Testing a trial state with one node for a three-term power-law potential in three dimensions

A particle in three dimensions has H = −∇² + V with V = r⁴/2 − 2r + 4/r² (ħ²/2m = 1). E₀ < E₁ < … are its levels with angular momentum ℓ = 1. Writing ψ = rYf(r), with Y a spherical harmonic, makes f a radial function in 5 dimensions, with ∇²f = f″ + 4f′/r and weight r⁴. The state f = (r − 4/3)φ with φ = r e^(−3r) has as many nodes as the eigenfunction of E₁, and mean energy C. Prove or refute the claim E₁ ≤ C.

Bounds are rounded outwards (lower ones down, upper ones up), and C is rounded towards E₁. Gaps and percentages come from the rounded numbers as printed.

The variational principle covers the trial state only if it is orthogonal to the exact lowest state. Here f′/φ = −3r + 6 − 4/(3r). Averaging over the normalized φ², ⟨rⁿ⁺¹⟩/⟨rⁿ⟩ = (n + 7)/6, so ⟨1/r²⟩ = 6/5, ⟨1/r⟩ = 1, ⟨r⟩ = 7/6, ⟨r²⟩ = 14/9, ⟨r³⟩ = 7/3, ⟨r⁴⟩ = 35/9, ⟨r⁵⟩ = 385/54 and ⟨r⁶⟩ = 385/27. Then
  norm = ⟨r² − 8r/3 + 16/9⟩ = 14/9 − 28/9 + 16/9 = 2/9
  kinetic = ⟨9r² − 36r + 44 − 16/r + 16/(9r²)⟩ = 14 − 42 + 44 − 16 + 32/15 = 32/15
  potential = ⟨r⁶/2 − 4r⁵/3 + 8r⁴/9 − 2r³ + 16r²/3 − 32r/9 + 4 − 32/(3r) + 64/(9r²)⟩ = 385/54 − 770/81 + 280/81 − 14/3 + 224/27 − 112/27 + 4 − 32/3 + 128/15 = 1967/810
so C = (32/15 + 1967/810)/(2/9) = 739/36 > 20.52.

The isotonic potential V₀ = 9r²/4 + 4/r² has levels eₙ = (3/2)(4n + 7). Since
  V − V₀ + 23/4 = r⁴/2 − 9r²/4 − 2r + 23/4 = (r − 5/3)²(r²/2 + 5r/3 + 383/288) + (169/288)(r − 73/39)² ≥ 0
min–max gives E₁ ≥ 33/2 − 23/4 = 43/4.

A second Ritz value is always an upper bound. Take φ = r⁶ e^(−6r) and the orthogonal χ = (r − 17/12)φ. Matrix elements are taken as (g, Hh) = ∫(g′h′ + Vgh). Averaging over the normalized φ², ⟨rⁿ⁺¹⟩/⟨rⁿ⟩ = (n + 17)/12, so ⟨1/r²⟩ = 3/5, ⟨1/r⟩ = 3/4, ⟨r⟩ = 17/12, ⟨r²⟩ = 17/8, ⟨r³⟩ = 323/96, ⟨r⁴⟩ = 1615/288, ⟨r⁵⟩ = 11305/1152 and ⟨r⁶⟩ = 124355/6912. Then
  (φ, Hφ) = ⟨r⁴/2 − 2r + 36 − 72/r + 40/r²⟩ = 1615/576 − 17/6 + 36 − 54 + 24 = 3439/576
  (φ, Hχ) = ⟨r⁵/2 − 17r⁴/24 − 2r² + 233r/6 − 129 + 148/r − 170/(3r²)⟩ = 11305/2304 − 27455/6912 − 17/4 + 3961/72 − 129 + 111 − 34 = −521/1728
  (χ, Hχ) = ⟨r⁶/2 − 17r⁵/12 + 289r⁴/288 − 2r³ + 125r²/3 − 13681r/72 + 1385/4 − 1649/(6r) + 1445/(18r²)⟩ = 124355/13824 − 192185/13824 + 466735/82944 − 323/48 + 2125/24 − 232577/864 + 1385/4 − 1649/8 + 289/6 = 135883/82944
  ‖χ‖² = ⟨r² − 17r/6 + 289/144⟩ = 17/8 − 289/72 + 289/144 = 17/144
The Ritz values solve (E − 3439/576)(E − 135883/9792) = 271441/352512, so E₀ ≤ 10797/1088 − √((19355/4896)² + 271441/352512) < 5.88 and E₁ ≤ 10797/1088 + √((19355/4896)² + 271441/352512) < 13.98. That is less than C, so the claim is true here.

So 10.75 ≤ E₁ ≤ 13.98, a gap of 43% of the spacing E₁ − E₀ (7.55). Numerically (uncertified) E₁ ≈ 13.243. On the same scale the lower bound misses it by 33%, and the upper by 9.8%.